OHe⁹⁺ at a bond length of 0.8, lowest δ state: bounding the mean square distance from the axis from both sides by a moment bootstrap

An electron moves around two fixed nuclei on the z axis: A, of charge 8, at z = −0.4, and B, of charge 2, at z = 0.4. Its distances are a from A and b from B. E is the lowest level with angular momentum 2 about the z axis. In atomic units, without the constant Coulomb energy between A and B,
  H = −∇²/2 + V, with V = −8/a − 2/b.
Take it as known from a trial state that E ≤ −5.11212. The trial state's other means are not bounds, however. The task is to bound the mean square distance from the axis in the exact state, without a basis set.

Use the prolate spheroidal coordinates λ = 5(a + b)/4 and μ = 5(a − b)/4, and let p = λ² − μ², so that λ ≥ 1, −1 ≤ μ ≤ 1 and V = 15μ/p − 25λ/p. The lowest state is unique and has no nodes beyond those that its symmetry forces, so it is χ times a function of λ and μ, where χ = (x + iy)². As ∇²χ = 0, ∇²(χf) = χΔf, where Δf = ∇²f + 2∇χ·∇f/χ. Then
  |∇λ|² = 25(λ² − 1)/(4p), |∇μ|² = 25(1 − μ²)/(4p), ∇λ·∇μ = 0, Δλ = 75λ/(2p), Δμ = −75μ/(2p).
The quantity to bound is the mean of O = −4/25 + 4λ²/25 + 4μ²/25 − 4λ²μ²/25. In the trial state, which comes from a large variational calculation, this mean is about 1.28 (computed).

Let ψ be the lowest state, ⟨X⟩ the mean of X with weight |ψ|², and g = ∇ ln(ψ/χ). For any function f, ⟨f(H − E)⟩ = 0, which after integrating by parts reads
  ⟨f|g|²/2 + f(V − E) − Δf/4⟩ = 0.
For any vector field Y, integrating by parts gives
  ⟨Y·g + div Y/2⟩ = 0,
where div includes the weight |χ|², so that div(h∇v) = ∇h·∇v + hΔv. Here Y and ∇f must stay bounded near the charges, have no jumps, and grow at most like a power, so that no boundary term is left. The bootstrap keeps a few of these identities, forgets that they come from a wave function, and allows any probability distribution of the configuration and of g that satisfies them. The bound is the most extreme mean of any allowed distribution. An identity that this distribution already satisfies can't improve it alone. One that it violates may not either, if other distributions tie with it. To prove a bound, add the identities with multipliers, so that f and Y become sums. Completing the square in g gives
  ⟨f(V − E) − Δf/4 + div Y/2 − |Y|²/(2f)⟩ ≤ 0, provided that f ≥ 0.
As f ≥ 0, this stays true with E raised to −5.11212. Call the function in these brackets U. Then if O + U ≥ C everywhere, ⟨O⟩ ≥ C, and if O − U ≤ C everywhere, ⟨O⟩ ≤ C. “Proved” means that this was verified rigorously for all configurations by Bernstein subdivision. Proved bounds are rounded outwards. Limits are for ε → 0⁺, and a vanishing probability can still add to a mean that is large there. The distributions are rounded, so they meet even the kept identities only to within about 3% of their terms.

Each round scans a list of 26 simple identities for single additions, taking each f with its matching Y. It also looks for groups, by adding all the identities up to some degree and, if they gain, dropping the least useful in turn. It sets aside additions that gain too little, are numerically doubtful, or would bring more than 6 new identities or 14 in all. Of the rest it keeps the one with the largest estimate of ln(old gap/new gap)/(n + 1), even if another has a better bound. Here n is the number of identities added, and the gap is to the trial state's mean of O. Any other additions shown are picked afterwards, and only if their bounds are worse and don't nearly tie. The tests on the distributions also come afterwards, and play no part in the choice.

First the lower bound. Start with (1) and (2):
  (1) f = 1: ⟨|g|²⟩/2 + 15⟨μ/p⟩ − 25⟨λ/p⟩ − E = 0.
  (2) Y = ∇λ: ⟨∇λ·g⟩ + 75⟨λ/p⟩/4 = 0.
These alone give nothing beyond the range of O itself (computed).

Round 1. Some of the candidate identities:
  (3) Y = μ∇λ: ⟨μ∇λ·g⟩ + 75⟨λμ/p⟩/4 = 0.
  (4) Y = μ∇μ: ⟨μ∇μ·g⟩ + 25⟨1/p⟩/8 − 175⟨μ²/p⟩/8 = 0.
  (5) Y = λ∇μ: ⟨λ∇μ·g⟩ − 75⟨λμ/p⟩/4 = 0.
  (6) f = λ: ⟨λ|g|²⟩/2 − 75⟨λ/p⟩/8 − 25⟨λ²/p⟩ + 15⟨λμ/p⟩ − E⟨λ⟩ = 0.
  (7) Y = ∇μ: ⟨∇μ·g⟩ − 75⟨μ/p⟩/4 = 0.
Adding identities to those kept so far would give (computed):
  (4): no gain (meaning under about 1% of what is left to gain)
  (5): no gain
  (3), (4), (5) and (6): ⟨O⟩ ≥ 0.37
  (3): no gain
  (7): no gain
Keep (3), (4), (5) and (6). Leaving one of them out would give, for example (computed):
  (3), (4) and (5) alone: no gain
  (3), (4) and (6) alone: ⟨O⟩ ≥ 0.20
With f = 1.2 + 0.04λ and Y = (1.7 − 0.2μ)∇λ + (0.4λ − 0.7μ)∇μ, ⟨O⟩ ≥ 0.35 is proved.
The allowed distribution with the smallest ⟨O⟩ is about this one (computed), which no wave function has:
  probability 0.65 at λ = 2.2, μ = −0.3 (0.76 from A), with g = −1.37∇λ − 0.846∇μ
  probability 0.19 at λ = 4.1, μ = 1 (on the axis, 1.2 from B), with g = −1.1∇λ − 0.689∇μ
  probability 0.16 at λ = 5, μ = −1 (on the axis, 1.6 from A), with g = −1.36∇λ − 1.93∇μ

Round 2. Some of the candidate identities, tested on this distribution with E = −5.11212:
  (7) as above.
    Here the left side is −0.658 + 0.669 ≈ 0.011.
  (8) f = μ: ⟨μ|g|²⟩/2 + 75⟨μ/p⟩/8 − 25⟨λμ/p⟩ + 15⟨μ²/p⟩ − E⟨μ⟩ = 0.
    Here the left side is −1.21 − 0.33 + 1.86 + 0.47 − 0.84 ≈ −0.05.
  (9) Y = μ²∇λ: ⟨μ²∇λ·g⟩ + 75⟨λμ²/p⟩/4 = 0.
    Here the left side is −3.07 + 2.06 ≈ −1.01.
  (10) f = λ²: ⟨λ²|g|²⟩/2 + 25⟨1/p⟩/8 − 175⟨λ²/p⟩/8 − 25⟨λ³/p⟩ + 15⟨λ²μ/p⟩ − E⟨λ²⟩ = 0.
    Here the left side is 51.5 + 0.5 − 22.6 − 78.0 − 2.5 + 52.9 ≈ 1.8.
  (11) Y = λ²∇λ: ⟨λ²∇λ·g⟩ + 25⟨λ³/p⟩ − 25⟨λ/p⟩/4 = 0.
    Here the left side is −77.7 + 78.0 − 2.4 ≈ −2.1.
Adding identities to those kept so far would give (computed):
  (7): ⟨O⟩ ≥ 0.38
  (8): ⟨O⟩ ≥ 0.38
  (9): ⟨O⟩ ≥ 0.60
  (10) and (11): ⟨O⟩ ≥ 0.41
Keep (9). With f = 0.98 + 0.0003λ and Y = (1.43 − 0.17μ − 0.4μ²)∇λ + (0.3λ − 0.6μ)∇μ, ⟨O⟩ ≥ 0.59 is proved.
The allowed distribution with the smallest ⟨O⟩ is about this one (computed), which no wave function has:
  probability 0.854 at λ = 2.47, μ = −0.37 (0.84 from A), with g = −1.47∇λ − 0.982∇μ
  probability 0.13 at λ = 3.57, μ = 1 (on the axis, 1.0 from B), with g = −0.877∇λ − 0.48∇μ
  probability 0.015 at λ = 26, μ = −1 (on the axis, 10 from A), with g = −1.2∇λ − 8.5∇μ
  probability 0.001 at λ = 1, μ = −0.9 (between A and B, 0.040 from A), with g = −1.28∇λ − 0.857∇μ

Round 3. Some of the candidate identities, tested on this distribution with E = −5.11212:
  (10) as above.
    Here the left side is 82.0 + 0.5 − 22.6 − 76.4 − 3.0 + 86.9 ≈ 67.4.
  (7) as above.
    Here the left side is −0.764 + 0.875 ≈ 0.111.
  (12) Y = λ∇λ: ⟨λ∇λ·g⟩ + 175⟨λ²/p⟩/8 − 25⟨1/p⟩/8 = 0.
    Here the left side is −22.0 + 22.6 − 0.5 ≈ 0.1.
  (13) f = μ²: ⟨μ²|g|²⟩/2 − 25⟨1/p⟩/8 + 175⟨μ²/p⟩/8 − 25⟨λμ²/p⟩ + 15⟨μ³/p⟩ − E⟨μ²⟩ = 0.
    Here the left side is 1.11 − 0.50 + 0.76 − 2.32 − 0.0007 + 1.34 ≈ 0.39.
  (8) as above.
    Here the left side is −1.72 − 0.44 + 2.42 + 0.52 − 1.03 ≈ −0.25.
Adding identities to those kept so far would give (computed):
  (12): no gain
  (7) and (10): ⟨O⟩ ≥ 0.96
  (13): ⟨O⟩ ≥ 0.63
  (8): ⟨O⟩ ≥ 0.64
Keep (7) and (10). Leaving one of them out would give, for example (computed):
  (10) alone: ⟨O⟩ ≥ 0.66
  (7) alone: ⟨O⟩ ≥ 0.70
With f = 5.033 − 0.235λ + 0.02λ² and Y = (5.9 − 0.6μ²)∇λ + (4 − 0.09λ − 1.15μ)∇μ, ⟨O⟩ ≥ 0.94 is proved.
The allowed distribution with the smallest ⟨O⟩ is about this one (computed), which no wave function has:
  probability 0.796 at λ = 2.99, μ = −0.27 (1.1 from A), with g = −1.3∇λ − 0.896∇μ
  probability 0.1 at λ = 1.52, μ = −0.49 (0.41 from A), with g = −1.22∇λ − 0.937∇μ
  probability 0.046 at λ = 6, μ = −1 (on the axis, 2.0 from A), with g = −1.22∇λ − 1.06∇μ
  probability 0.043 at λ = 5.8, μ = 1 (on the axis, 1.9 from B), with g = −1.22∇λ − 0.536∇μ
  probability 0.015 at λ = 1.5, μ = 1 (on the axis, 0.20 from B), with g = −1.12∇λ − 0.575∇μ

Round 4. Some of the candidate identities, tested on this distribution with E = −5.11212:
  (14) Y = λμ²∇λ: ⟨λμ²∇λ·g⟩ + 175⟨λ²μ²/p⟩/8 − 25⟨μ²/p⟩/8 = 0.
    Here the left side is −5.60 + 4.46 − 0.10 ≈ −1.24.
  (12) as above.
    Here the left side is −22.2 + 22.6 − 0.5 ≈ −0.1.
Adding identities to those kept so far would give (computed):
  (14): ⟨O⟩ ≥ 1.09
  (12): ⟨O⟩ ≥ 0.97
Keep (14). With f = 4.696 − 0.188λ + 0.004λ² and Y = (5.51 + 0.03μ − 0.14μ² − 0.16λμ²)∇λ + (4 − 0.2λ − 1.07μ)∇μ, ⟨O⟩ ≥ 1.082 is proved.

Now the upper bound. Start with (1) and (2).
No bound is found with these alone, so the search first adds (15) and (16):
  (15) f = λ³: ⟨λ³|g|²⟩/2 + 75⟨λ/p⟩/8 − 75⟨λ³/p⟩/2 − 25⟨λ⁴/p⟩ + 15⟨λ³μ/p⟩ − E⟨λ³⟩ = 0.
  (16) Y = λ³∇λ: ⟨λ³∇λ·g⟩ + 225⟨λ⁴/p⟩/8 − 75⟨λ²/p⟩/8 = 0.
With f = 0.0214λ³ − 0.02 and Y = (0.02 + 0.026λ³)∇λ, ⟨O⟩ ≤ 1.91 is proved.

Round 1. Adding identities to those kept so far would give (computed):
  (12): ⟨O⟩ ≤ 1.74
  (5): ⟨O⟩ ≤ 1.76
  (4) and (5): ⟨O⟩ ≤ 1.57
  (7): ⟨O⟩ ≤ 1.88
  (4): ⟨O⟩ ≤ 1.75
  (3) and (8): no gain
Keep (4) and (5). With f = 0.198 + 0.0235λ³ and Y = (0.21 + 0.03λ³)∇λ + (0.18λ − 0.11μ)∇μ, ⟨O⟩ ≤ 1.58 is proved.
The allowed distribution with the largest ⟨O⟩ is about this one (computed), which no wave function has:
  probability 0.94 at λ = 3.44, μ = −0.18 (1.3 from A), with g = −1.24∇λ − 0.553∇μ
  probability 0.051 at λ = 1, μ = −0.51 (between A and B, 0.20 from A), with g = −1.08∇λ − 1.07∇μ
  probability 0.009 at λ = 1.3, μ = 1 (on the axis, 0.12 from B), with g = −1.11∇λ − 0.497∇μ
  probability 4.3ε³ at λ = 1/ε + 1, μ = 1 (far away, on the axis, on the side of B), with g = −1.28∇λ

Round 2. Some of the candidate identities, tested on this distribution with E = −5.11212:
  (9) as above.
    Here the left side is −0.279 + 0.821 ≈ 0.542.
  (12) as above.
    Here the left side is −23.1 + 22.6 − 0.5 ≈ −1.0.
  (7) as above.
    Here the left side is −0.607 + 0.683 ≈ 0.076.
Adding identities to those kept so far would give (computed):
  (9): ⟨O⟩ ≤ 1.464
  (12): ⟨O⟩ ≤ 1.562
  (7): ⟨O⟩ ≤ 1.501
Keep (9). With f = 0.397 + 0.0212λ³ and Y = (0.4 + 0.35μ² + 0.027λ³)∇λ + (0.24λ + 0.08μ)∇μ, ⟨O⟩ ≤ 1.469 is proved.
The allowed distribution with the largest ⟨O⟩ is about this one (computed), which no wave function has:
  probability 0.623 at λ = 3.85, μ = −0.26 (1.4 from A), with g = −1.22∇λ − 0.562∇μ
  probability 0.29 at λ = 2.23, μ = 0.13 (0.84 from B), with g = −1.12∇λ − 0.863∇μ
  probability 0.058 at λ = 3.2, μ = −1 (on the axis, 0.88 from A), with g = −1.5∇λ − 0.63∇μ
  probability 0.029 at λ = 1, μ = −0.56 (between A and B, 0.18 from A), with g = −1.28∇λ − 0.467∇μ
  probability 2.6ε³ at λ = 1/ε + 1, μ = 1 (far away, on the axis, on the side of B), with g = −1.27∇λ

Round 3. Some of the candidate identities, tested on this distribution with E = −5.11212:
  (7) as above.
    Here the left side is −0.533 + 0.625 ≈ 0.092.
  (17) Y = λμ∇μ: ⟨λμ∇μ·g⟩ + 25⟨λ/p⟩/8 − 175⟨λμ²/p⟩/8 = 0.
    Here the left side is 0.10 + 1.11 − 1.02 ≈ 0.19.
Adding identities to those kept so far would give (computed):
  (7): ⟨O⟩ ≤ 1.392
  (17): ⟨O⟩ ≤ 1.456
Keep (7). With f = 2.53 + 0.01735λ³ and Y = (2.99 + 0.4μ² + 0.022λ³)∇λ + (1.7 + 0.22λ − 0.13μ)∇μ, ⟨O⟩ ≤ 1.397 is proved.
The allowed distribution with the largest ⟨O⟩ is about this one (computed), which no wave function has:
  probability 0.63 at λ = 2.46, μ = −0.15 (0.92 from A), with g = −1.19∇λ − 0.811∇μ
  probability 0.26 at λ = 4.88, μ = −0.22 (1.9 from A), with g = −1.22∇λ − 0.616∇μ
  probability 0.088 at λ = 2.93, μ = −1 (on the axis, 0.77 from A), with g = −1.33∇λ − 0.834∇μ
  probability 0.022 at λ = 2.4, μ = 1 (on the axis, 0.56 from B), with g = −1.33∇λ − 0.757∇μ
  probability 0.0088ε at λ = 1, μ = ε − 1 (at A), with g = −1.34∇λ − 0.805∇μ

Round 4. Some of the candidate identities, tested on this distribution with E = −5.11212:
  (13) as above.
    Here the left side is 0.72 − 0.43 + 0.51 − 1.45 − 0.18 + 0.70 ≈ −0.13.
  (18) f = λμ: ⟨λμ|g|²⟩/2 + 15⟨λμ²/p⟩ − 25⟨λ²μ/p⟩ − E⟨λμ⟩ = 0.
    Here the left side is −3.33 + 0.87 + 5.74 − 3.66 ≈ −0.38.
  (17) as above.
    Here the left side is 0.23 + 1.12 − 1.27 ≈ 0.08.
  (19) f = λμ²: ⟨λμ²|g|²⟩/2 − 25⟨λ/p⟩/8 + 25⟨λμ²/p⟩/2 − 25⟨λ²μ²/p⟩ + 15⟨λμ³/p⟩ − E⟨λμ²⟩ = 0.
    Here the left side is 2.14 − 1.12 + 0.72 − 3.94 − 0.43 + 2.08 ≈ −0.55.
  (6) as above.
    Here the left side is 13.7 − 3.4 − 25.6 − 1.2 + 16.0 ≈ −0.5.
  (12) as above.
    Here the left side is −21.5 + 22.4 − 0.4 ≈ 0.5.
  (20) f = μ³: ⟨μ³|g|²⟩/2 − 75⟨μ/p⟩/8 + 75⟨μ³/p⟩/2 − 25⟨λμ³/p⟩ + 15⟨μ⁴/p⟩ − E⟨μ³⟩ = 0.
    Here the left side is −0.386 + 0.276 − 0.444 + 0.718 + 0.311 − 0.362 ≈ 0.113.
  (3) as above.
    Here the left side is 1.56 − 1.46 ≈ 0.10.
Adding identities to those kept so far would give (computed):
  (6) and (12): ⟨O⟩ ≤ 1.383
  (13), (17), (18), (19) and (20): ⟨O⟩ ≤ 1.320
  (3): ⟨O⟩ ≤ 1.388
Keep (13), (17), (18), (19) and (20). Leaving one of them out would give, for example (computed):
  (13), (17), (18) and (19) alone: ⟨O⟩ ≤ 1.342
  (13), (17), (18) and (20) alone: ⟨O⟩ ≤ 1.372
With f = 3.0543 − 0.037λμ + 0.37μ² + 0.01845λ³ − 0.17λμ² + 0.04μ³ and Y = (3.724 − 0.04μ² + 0.0235λ³)∇λ + (2.5 + 0.09λ − 0.833μ + 0.26λμ)∇μ, ⟨O⟩ ≤ 1.322 is proved.

Together, 1.082 ≤ ⟨O⟩ ≤ 1.322.